Casimir bounds for spins 1 on a polyhedron of 12 triangles, 3 quadrilaterals and 1 hexagon

All 13 sites have spin s = 1. H = Σ J Sᵢ·Sⱼ over 27 bonds:
J = 1 on the path 1–2–…–13, 1–4, 1–10, 2–7, 2–9, 3–5, 3–6, 3–7, 4–11, 5–11, 5–12, 7–9, 8–13, 9–13, 10–13, 11–13
Bound E₀, the lowest of its 1,594,323 energies, by splitting H into solvable pieces.

Bounds are rounded outwards (lower ones down, upper ones up). Gaps, the slack and its shares come from the printed numbers.

If H is a sum of pieces, E₀ is at least the sum of their lowest eigenvalues. S(A) sums the spins on the sites A, so S(A)² = Σ s(s+1) + 2Σ Sᵢ·Sⱼ. Two such spins of sizes a and b, coupled to c (written a ⊗ b → c), have S(A)·S(B) = [c(c+1) − a(a+1) − b(b+1)]/2. Images are under the 6 symmetries generated by (2 4)(5 7)(8 12)(9 11) and (2 10)(3 11)(6 12)(7 13).

Minimizing each bond, E₀ ≥ −27×1×(1 + 1) = −54. That would need S₃·S(2,4,5,6,7) = −5×2 = −10, below its minimum −6.

A star is a site with some of its neighbours. A linear program shares the couplings among stars:
  0.5 S₃·S(2,4,5,6,7) ≥ −0.5×1×(5 + 1) = −3; likewise S₉·S(2,7,8,10,13) and S₁₁·S(4,5,10,12,13)
  0.5 S₅·S(3,4,6,11,12) ≥ −0.5×1×(5 + 1) = −3; likewise S₇·S(2,3,6,8,9) and S₁₃·S(8…12)
  0.5 S₂·S(1,3,7,9) ≥ −0.5×1×(4 + 1) = −2.5; likewise S₄·S(1,3,5,11) and S₁₀·S(1,9,11,13)
  0.5 S₁·S(2,4,10) ≥ −0.5×1×(3 + 1) = −2
  0.5 S₆·S(3,5,7) ≥ −0.5×1×(3 + 1) = −2; likewise S₈·S(7,9,13) and S₁₂·S(5,11,13)
Pairs in several pieces get their full J: 2×0.5 = 1 on 1–2, 2–3, 2–7, 3–5, 3–6, 5–6 (and pairs equivalent by symmetry). So E₀ ≥ −3×3 − 3×3 − 3×2.5 − 2 − 3×2 = −33.5. No weights do better: ⟨Sᵢ·Sⱼ⟩ = −4/3 on 1–2; −1 on 2–3; −5/3 on 2–7; −13/12 on 3–5, 5–6; −11/6 on 3–6 (and images) obeys all such inequalities at this energy. But it makes S(3,5,6)² = 6 + 2×(−2×13/12 − 11/6) = −2, below its minimum 0.

Adding triangles:
  0.5 S₁·S(2,4,10) ≥ −0.5×1×(3 + 1) = −2
  0.5 S₂·S(1,3,9) ≥ −0.5×1×(3 + 1) = −2; likewise S₄·S(1,3,11) and S₁₀·S(1,9,11)
  0.25 S(2,3,7)² ≥ 0; likewise S(2,7,9)², S(3,4,5)², S(4,5,11)², S(9,10,13)² and S(10,11,13)²
  0.25 S(3,5,6)² ≥ 0; likewise S(3,6,7)², S(5,11,12)², S(7,8,9)², S(8,9,13)² and S(11,12,13)²
  0.5 S₅·S(6,12) ≥ −0.5×1×(2 + 1) = −1.5; likewise S₇·S(6,8) and S₁₃·S(8,12)
Pairs in several pieces get their full J: 2×0.5 = 1 on 1–2, 2–3, 2–7, 3–5, 3–6, 5–6 (and pairs equivalent by symmetry). Subtract the squares' s(s+1) terms, 9×2 = 18. So E₀ ≥ −2 − 3×2 − 3×1.5 − 18 = −30.5. Bicliques such as S(1,3)·S(2,4) gain nothing.

S(A)², S(B)² and S(A)·S(B) commute, so mixed pieces are solvable too, bonded or not:
  −0.25 S₁·S(2,3,7,9) + 0.125 S(2,3,7,9)² is least at 1 ⊗ 1 → 2: −0.25×1 + 0.125×2 = 0 [3 images]
  0.75 S₂·S(1,3,7,9) + 0.125 S(1,3,7,9)² is least at 1 ⊗ 3 → 2: 0.75×(−4) + 0.125×12 = −1.5 [3 images]
  0.5 S₁·S(2,4,10) ≥ −0.5×1×(3 + 1) = −2
  S₆·S(3,5,7) + 0.25 S(3,5,7)² is least at 1 ⊗ 2 → 1: (−3) + 0.25×6 = −1.5 [3 images]
  −0.5 S₃·S₉ ≥ −0.5×1×1 = −0.5; likewise S₃·S₁₁ and S₉·S₁₁
  −0.5 S₅·S₇ ≥ −0.5×1×1 = −0.5; likewise S₅·S₁₃ and S₇·S₁₃
Pairs in several pieces get their full J: 0.75 + 0.5 − 0.25 = 1 on 1–2; 2×0.25 − 2×0.25 = 0 on 1–3; 0.25 − 0.25 = 0 on 1–5; 0.75 + 0.25 = 1 on 2–3, 2–7; 0.5 + 2×0.25 = 1 on 3–5; 2×0.25 − 0.5 = 0 on 3–9; 0.5 − 0.5 = 0 on 5–7 (and pairs equivalent by symmetry). Subtract the squares' s(s+1) terms, 5.25×2 = 10.5. So E₀ ≥ −3×1.5 − 2 − 3×1.5 − 3×0.5 − 3×0.5 − 10.5 = −24.5.

Any state's mean energy bounds E₀ from above. A collinear state with 2, 4, 6, 8, 10, 12 down frustrates 3–5, 3–7, 5–11, 7–9, 9–13, 11–13 and gives −21×1 + 6×1 = −15. In a coupled state Sᵢ acts as gᵢS(A) (projection theorem), with g = 1 at first. Joining A to B adds the energy K times the product S(A)·S(B), where K = Σ J gᵢgⱼ over the bonds between them:
  Align S(1,3,11) to 3: g = 1/3.
  Align S(2,10) to 2: g = 1/2.
  Align S(5,13) to 2: g = 1/2.
  Align S(6,8) to 2: g = 1/2.
  S(1,3,11) with S₄, 3 ⊗ 1 → 2: product (6 − 12 − 2)/2 = −4, K = 3×1×(1/3) = 1, energy −4; g scales by (12 − 4)/6 = 4/3 and −1/3.
  S(1,3,4,11) with S₉, 2 ⊗ 1 → 3: product (12 − 6 − 2)/2 = 2, K = 0, energy 0; g scales by (6 + 2)/12 = 2/3 and 1/3.
  S(1,3,4,9,11) with S(2,10), 3 ⊗ 2 → 1: product (2 − 12 − 6)/2 = −8, K = 4×1×(8/27)×(1/2) + 2×1×(1/3)×(1/2) = 25/27, energy −200/27; g scales by (12 − 8)/2 = 2 and −1.
  S(1,2,3,4,9,10,11) with S(6,8), 1 ⊗ 2 → 2: product (6 − 2 − 6)/2 = −1, K = 1×(1/2)×(16/27) + 1×(1/2)×(2/3) = 17/27, energy −17/27; g scales by (2 − 1)/6 = 1/6 and 5/6.
  S(5,13) with S₁₂, 2 ⊗ 1 → 1: product (2 − 6 − 2)/2 = −3, K = 2×1×(1/2) = 1, energy −3; g scales by (6 − 3)/2 = 3/2 and −1/2.
  S(5,12,13) with S₇, 1 ⊗ 1 → 2: product (6 − 2 − 2)/2 = 1, K = 0, energy 0; g scales by 1/2 and 1/2.
  S(1,2,3,4,6,8,9,10,11) with S(5,7,12,13), 2 ⊗ 2 → 0: product (0 − 6 − 6)/2 = −6, K = 2233/2592, energy −2233/432.
So E₀ ≤ −4 − 200/27 − 17/27 − 3 − 2233/432 = −8729/432, with S = 0.

method | certified E₀ | relative gap to −21.722
27 bonds | ≥ −54.000 | 149%
+ 205 stars | ≥ −33.500 | 54%
+ 12 triangles | ≥ −30.500 | 40%
+ 15 bicliques | ≥ −30.500 | 40%
16 pieces as above | ≥ −24.500 | 13%
best mixed pieces found on pairs, ≤ 6 connected sites, stars or bicliques (0.3 s) | ≥ −24.329 | 12%
SDP, ⟨O†O⟩ ≥ 0 for O linear in the spins (20 moments, <0.1 s) | ≥ −33.001 | 52%
SDP, O quadratic (602 moments, 0.5 s) | ≥ −22.355 | 2.9%
collinear | ≤ −15.000 | 31%
coupled | ≤ −20.206 | 7.0%
matrix-product state (80 multiplets kept, S = 1, 3 s) | ≤ −21.722 | 0

Uncertified ⟨Sᵢ·Sⱼ⟩, averaged over images, in the matrix-product state (coupled state in brackets): −1.279 (−1.235) on 1–2, −1.155 (−1.284) on 2–3, −0.150 (0.201) on 2–7, −0.471 (−0.258) on 3–5, −0.161 (−0.160) on 3–6, −1.199 (−1.229) on 5–6. The last split's slack, −21.722 + 24.5 = 2.778, divides among its pieces by how far their means in that state (from unrounded correlations) exceed their minima:
piece | mean | minimum | share with images
S₆·S(3,5,7) + 0.25 S(3,5,7)² | −1.102 | −1.5 | 43%
−0.25 S₁·S(2,3,7,9) + 0.125 S(2,3,7,9)² | 0.257 | 0 | 28%
0.75 S₂·S(1,3,7,9) + 0.125 S(1,3,7,9)² | −1.384 | −1.5 | 13%
−0.5 S₅·S₇ | −0.429 | −0.5 | 8%
−0.5 S₃·S₉ | −0.444 | −0.5 | 6%
0.5 S₁·S(2,4,10) | −1.918 | −2 | 3%
Rounding makes the shares total 101%.